Free energy of the spin-½ transverse-field Ising ferromagnet on the square-centred square–octagon lattice at T = 3

The infinite square-centred square–octagon lattice has sites A to E in each cell (x,y). The bonds are A–B, A–C, A–D, A–E(0,−1), B–C, B–D(−1,0), B–E, C–D, C–E, D–E and their translates, where a bare letter means cell 0. Each site has Pauli matrices X, Y, Z, and H is the sum of −XᵢXⱼ over bonds and −3 Zᵢ over sites. Bound f = −T ln tr e^(−H/T) per site.

Bounds are rounded outwards (lower ones down, upper ones up). Gaps and their scale Δ come from the printed numbers, and Δ is rounded up.

Cover the lattice with copies of a tile of N sites. The product of their Gibbs states gives Nf ≤ −T ln tr e^(−H_tile/T) + ⟨cut bonds⟩ (Gibbs–Bogoliubov). For a lower bound, put bonds related by H's symmetries in one class, and divide each coupling in the tile by the share of its class that the tiles keep. H is then the mean of that tiling's symmetric images, and as f is concave in H, Nf is at least the scaled tile's free energy.

The tile 1 = A, 2 = B, 3 = C, 4 = D, 5 = E has the trace e^(5.31) + e^(4.42) + 2e^(3.06) + e^(2.65) + e^(2.63) + … ≈ 397.0, and the cut bonds average zero, so f ≤ −3.5903. It lacks a class of bond, and so gives no lower bound.

These are the bounds from the most compact tiles found, with times that leave out that search.
N | bonds kept | f ≥ | f ≤ | time
5 | 8 of 10 | – | −3.5903 | 0.01 s
10 | 17 of 20 | −3.7375 | −3.6006 | 0.5 s

Now order the sites by y, then x, then letter. Give each a shield, a few earlier sites, and let h be its bonds to earlier sites plus its field. By strong subadditivity, f is at least the mean over sites of ⟨h⟩ − T[S(site and shield) − S(shield)]. Each term alone is at least −T ln λmax(R), where R is e^(−h/T) traced over the site.
A has the earlier neighbour E(0,−1), and R = 3.218. Its shield then grows by D(−1,0), E(1,−1), E(−1,0).
B has the earlier neighbours A, D(−1,0), and R has eigenvalues 3.086 (×2), 3.627 (×2). Its shield then grows by E(1,−1), E(−1,0).
C has the earlier neighbours B, A, and R has eigenvalues 3.086 (×2), 3.627 (×2). Its shield then grows by E(1,−1), E(−1,0).
D has the earlier neighbours C, A, and R has eigenvalues 3.086 (×2), 3.627 (×2). Its shield then grows by B, E(1,−1).
E has the earlier neighbours D, C, B, and R has eigenvalues 3.218 (×6), 4.356 (×2). Its shield then grows by E(−1,0).
So −(3/5) ln(3.218 × 3.627 × 3.627 × 3.627 × 4.356) gives f ≥ −3.91. The Markov entropy decomposition instead minimizes that mean over density matrices that agree wherever their images under H's symmetries overlap, with shields grown to k sites. Its gap to the best tiling's f ≤ −3.6006 is given relative to Δ = 1.56, the most that the best lower bound lets f lie below −T ln 2.
k | unknown averages | f ≥ | gap/Δ | time
1 | 54 | −3.6741 | 4.7% | 0.3 s
2 | 64 | −3.6560 | 3.6% | 0.3 s
3 | 191 | −3.6424 | 2.7% | 0.5 s
4 | 988 | −3.6341 | 2.1% | 3 s

These are some uncertified averages in the density matrices that attain those bounds, with a dash where none of them holds the sites.
average | k = 1 | k = 2 | k = 4
⟨XX⟩ on A, B | 0.338 | 0.331 | 0.292
⟨XX⟩ on A, C | 0.326 | 0.322 | 0.321
⟨XX⟩ on A, E(0,−1) | 0.312 | 0.258 | 0.214
⟨Z⟩ on A | 0.667 | 0.675 | 0.688
⟨Z⟩ on C | 0.675 | 0.676 | 0.676
⟨XX⟩ on A, D(−1,0) | 0.599 | 0.226 | 0.081
⟨XX⟩ on E(0,−1), D(−1,0) | – | 0.587 | 0.041
⟨XX⟩ on D, B | 0.601 | 0.593 | 0.200

For comparison, the high-temperature series −T ln 2 − (11/2)T⁻¹ − (4/5)T⁻² + (143/12)T⁻³ is no bound. It is set beside the bounds on f here.
T | k = 3 ≥ | tiles ≤ | series
12 | −8.776 | −8.762 | −8.775
6 | −5.047 | −5.021 | −5.043
3 | −3.643 | −3.600 | −3.560
3/2 | −3.314 | −3.252 | −1.531
3/4 | −3.287 | −3.199 | 18.971